One electron in He₂H₂⁵⁺, with neighbouring nuclei 0.8 bohr apart

Nuclei of charges 1, 1, 2 and 2 are fixed in order round a rectangle whose first side is 0.8 bohr and whose second is 4/3 as long. In atomic units and in the continuum, an electron has h = −∇²/2 − Σ Zₖ/rₖ. Bound its lowest level E.

Final and intermediate bounds are rounded outwards (lower ones down, upper ones up), with their coefficients and those of P rounded in the safe direction and distances between nuclei down. Gaps come from the printed bounds.

1. The united atom. With kinetic shares 1/6, 1/6, 1/3, 1/3, h is an average of atoms of charge 6, so E ≥ −6²/2 = −18.

2. One function on each nucleus. With K = (κ² − ∇²)/2, each 1/rₖ is K/κ on e^(−κrₖ) and at most K/(2κ) on its K-orthogonal complement (Coulomb Sturmians). In K's inner product their normalized overlap is S = (1 + κd)e^(−κd) at distance d. So h's nth level is at least −κ²/2 if Σ Zₖ + λₙ ≤ 2κ, where λₙ is the nth largest eigenvalue of SₖₗZₗ.
At κ = 4.18, S is at most 0.1534 (d = 0.8), 0.0632 (d = 0.8·4/3) and 0.0250 (d = 0.8·5/3), and λ₁ is at most the largest row sum with the weights 0.15, 0.15, 1, 1:
nuclei 1 and 2: 1 + (0.15·0.1534 + 2·0.0632 + 2·0.0250)/0.15 ≤ 2.330
nuclei 3 and 4: 2 + 2·0.1534 + 0.15·0.0632 + 0.15·0.0250 ≤ 2.321
As 6 + 2.330 ≤ 2·4.18, E ≥ −4.18²/2 ≥ −8.737.

3. Sharing between pairs of nuclei. Take a charge 1 from each end of 1–3, 2–4 and a charge 1 from each end of 3–4, and share the kinetic energy in proportion to charge. That makes h an average of diatomics h′ with charges 3 and 3. Rounding a length down only lowers the lowest level of h′ (Lieb and Simon). Let R be a diatomic's length, and r₁ and r₂ the distances to its ends. Put ξ = (r₁ + r₂)/R, η = (r₂ − r₁)/R, x = η² and ψ = (ξ + c)^σ·e^(−pξ)P(x), with σ = 6R/(2p) − 1. Then h′ψ/ψ + 2p²/R² = (GP/P − f)/(2r₁r₂), where y = 1/(ξ + c),
f = σ[2pc + σ + 1 − 2(p(c² − 1) + cσ)y + (σ − 1)(c² − 1)y²] and GP = (1 − x)(p²P − 2P′ − 4xP″) + 4xP′.
By Barta's inequality, P > 0 and GP ≥ P·max f prove that h′ is at least −2p²/R². P comes from the power series, and a polynomial is nonnegative on [0, 1] if its coefficients' running sums are.
R = 1.33, p = 2.53: σ = 7.98/5.06 − 1 ≈ 0.57708, and c = 0.9 gives f ≤ 3.539 − 0.044y + 0.047y² ≤ 3.539 for 0 < y ≤ 1/1.9. P = 1 + 1.43x + 0.52x² + 0.09x³ has GP − 3.539P = 0.0019 + 0.031617x + 0.034901x² + 0.709103x³ − 0.576081x⁴, with running sums 0.0019, 0.033517, 0.068418, 0.777521, 0.20144. So h′ ≥ −2·2.53²/1.33² ≥ −7.238.
R = 0.8, p = 1.72: σ = 4.8/3.44 − 1 ≈ 0.39535, and c = 0.9 gives f ≤ 1.776 − 0.022y + 0.046y² ≤ 1.778 for 0 < y ≤ 1/1.9. P = 1 + 0.59x + 0.1x² has GP − 1.778P = 0.0004 + 0.078036x + 0.372584x² − 0.29584x³, with running sums 0.0004, 0.078436, 0.45102, 0.15518. So h′ ≥ −2·1.72²/0.8² ≥ −9.245.
Hence E ≥ −(2/3)·7.238 − (1/3)·9.245 = −7.907.

4. A trial state. Put (3 + 3s + s²)e^(−s) at the centre of charge, with s = 3.8r. Its kinetic energy is (3/22)·3.8², and its potential is 3.8·v(s), with v = 1/s − (1/s + 148/99 + 98s/99 + 4s²/11 + 2s³/27 + 2s⁴/297)e^(−2s).
Charge 4 at distance 0.8√(145/324): s ≤ 2.0337 and v ≥ 0.38483.
Charge 2 at distance 0.8√(337/324): s ≤ 3.1004 and v ≥ 0.29980.
So E ≤ (3/22)·3.8² − 3.8·(4·0.38483 + 2·0.29980) ≤ −6.158.

Result: −7.907 ≤ E ≤ −6.158. Relative to the trial state's total binding, 6.158, the gaps are 192% (united atom), 41.9% (Sturmians) and 28.4% (pairs of nuclei). A Gaussian basis gives −6.680 (uncertified), 1.227 above the lower bound and 0.522 below the upper. The nuclei repel by 5/0.8 + 4/(0.8·4/3) + 4/(0.8·5/3) = 13, so the total is at least 5.093, above the −2 of separated nuclei.

Second case. Nuclei of charges 1, 1, 2 and 2 are fixed in order round a rectangle whose first side is 1.65 bohr and whose second is 4/3 as long.

1. The united atom. As in the last case.

2. One function on each nucleus.
At κ = 4.02, S is at most 0.0101 (d = 1.65), 0.0015 (d = 2.2) and 0.0002 (d = 2.75), and λ₁ is at most the largest row sum with the weights 0.01, 0.01, 1, 1:
nuclei 1 and 2: 1 + (0.01·0.0101 + 2·0.0015 + 2·0.0002)/0.01 ≤ 1.351
nuclei 3 and 4: 2 + 2·0.0101 + 0.01·0.0015 + 0.01·0.0002 ≤ 2.021
As 6 + 2.021 ≤ 2·4.02, E ≥ −4.02²/2 ≥ −8.081.

3. A ball around each nucleus. For any vector field F, −∇² ≥ div F − F². Take F outward, of size Z(1 − x²) with x = r/a, in disjoint balls of radius a, and zero outside. In a ball that leaves the potential −W, with W ≤ Z²(1 − x²)²/2 + 2Zx/a + Σ Zₖ/(dₖ − ax), summed over the other nuclei at distances dₖ. That sum is convex, so it lies below its chord. The resulting quartic is convex for x ≥ 0.6, and below that x² − x⁴/2 ≥ 0.82x². Outside the balls the attraction is harmonic, so it peaks on a surface, where it's below W. Hence E ≥ −max W.
Nuclei 1 and 2, a = 0.825: the chord runs from 1/1.65 + 2/2.2 + 2/2.75 ≤ 2.243 to 1/0.825 + 2/1.375 + 2/1.925 ≤ 3.706, so
W ≤ 2.743 + 3.888x − x² + x⁴/2 ≤ max(2.743 + 0.6·3.888 − 0.36·0.82, 6.131) = 6.131.
Nuclei 3 and 4, a = 0.825: the chord runs from 2/1.65 + 1/2.2 + 1/2.75 ≤ 2.031 to 2/0.825 + 1/1.375 + 1/1.925 ≤ 3.671, so
W ≤ 4.031 + 6.489x − 4x² + 2x⁴ ≤ max(4.031 + 0.6·6.489 − 0.36·3.28, 8.52) = 8.52.
So E ≥ −8.52.

4. A trial state. Put e^(−s) at nucleus 3, with s = 2r. Its kinetic energy is (1/2)·2², and its potential is 2·v(s), with v = 1/s − (1/s + 1)e^(−2s).
Charge 2 at the centre: v = 1.
Charge 2 at distance 1.65: s = 3.3 and v ≥ 0.30125.
Charge 1 at distance 2.2: s = 4.4 and v ≥ 0.22708.
Charge 1 at distance 2.75: s = 5.5 and v ≥ 0.18179.
So E ≤ (1/2)·2² − 2·(2 + 2·0.30125 + 0.22708 + 0.18179) ≤ −4.022.

Result: −8.081 ≤ E ≤ −4.022. Relative to the trial state's total binding, 4.022, the gaps are 348% (united atom), 101% (Sturmians) and 112% (balls). A Gaussian basis gives −4.328 (uncertified). The nuclei repel by 5/1.65 + 4/2.2 + 4/2.75 ≥ 6.303, so the total is at least −1.778, above the −2 of separated nuclei.

Third case. Nuclei of charges 1, 1, 2 and 2 are fixed in order round a rectangle whose first side is 3 bohr and whose second is 4/3 as long.

1. The united atom. As in the last case.

2. A ball around each nucleus.
Nuclei 1 and 2, a = 1.5: the chord runs from 1/3 + 2/4 + 2/5 ≤ 1.234 to 1/1.5 + 2/2.5 + 2/3.5 ≤ 2.039, so
W ≤ 1.734 + 2.139x − x² + x⁴/2 ≤ max(1.734 + 0.6·2.139 − 0.36·0.82, 3.373) = 3.373.
Nuclei 3 and 4, a = 1.5: the chord runs from 2/3 + 1/4 + 1/5 ≤ 1.117 to 2/1.5 + 1/2.5 + 1/3.5 ≤ 2.020, so
W ≤ 3.117 + 3.570x − 4x² + 2x⁴ ≤ max(3.117 + 3.570²/(4·3.28), 4.687) = 4.687.
So E ≥ −4.687.

3. A trial state. Put e^(−s) at nucleus 3, with s = 2r. Its kinetic energy is (1/2)·2², and its potential is 2·v(s), with v = 1/s − (1/s + 1)e^(−2s).
Charge 2 at the centre: v = 1.
Charge 2 at distance 3: s = 6 and v ≥ 0.16665.
Charge 1 at distance 4: s = 8 and v ≥ 0.12499.
Charge 1 at distance 5: s = 10 and v ≥ 0.099999.
So E ≤ (1/2)·2² − 2·(2 + 2·0.16665 + 0.12499 + 0.099999) ≤ −3.116.

Result: −4.687 ≤ E ≤ −3.116. Relative to the trial state's total binding, 3.116, the gaps are 478% (united atom) and 50.4% (balls). The nuclei repel by 5/3 + 4/4 + 4/5 ≥ 3.466, so the total is at least −1.221, above the −2 of separated nuclei.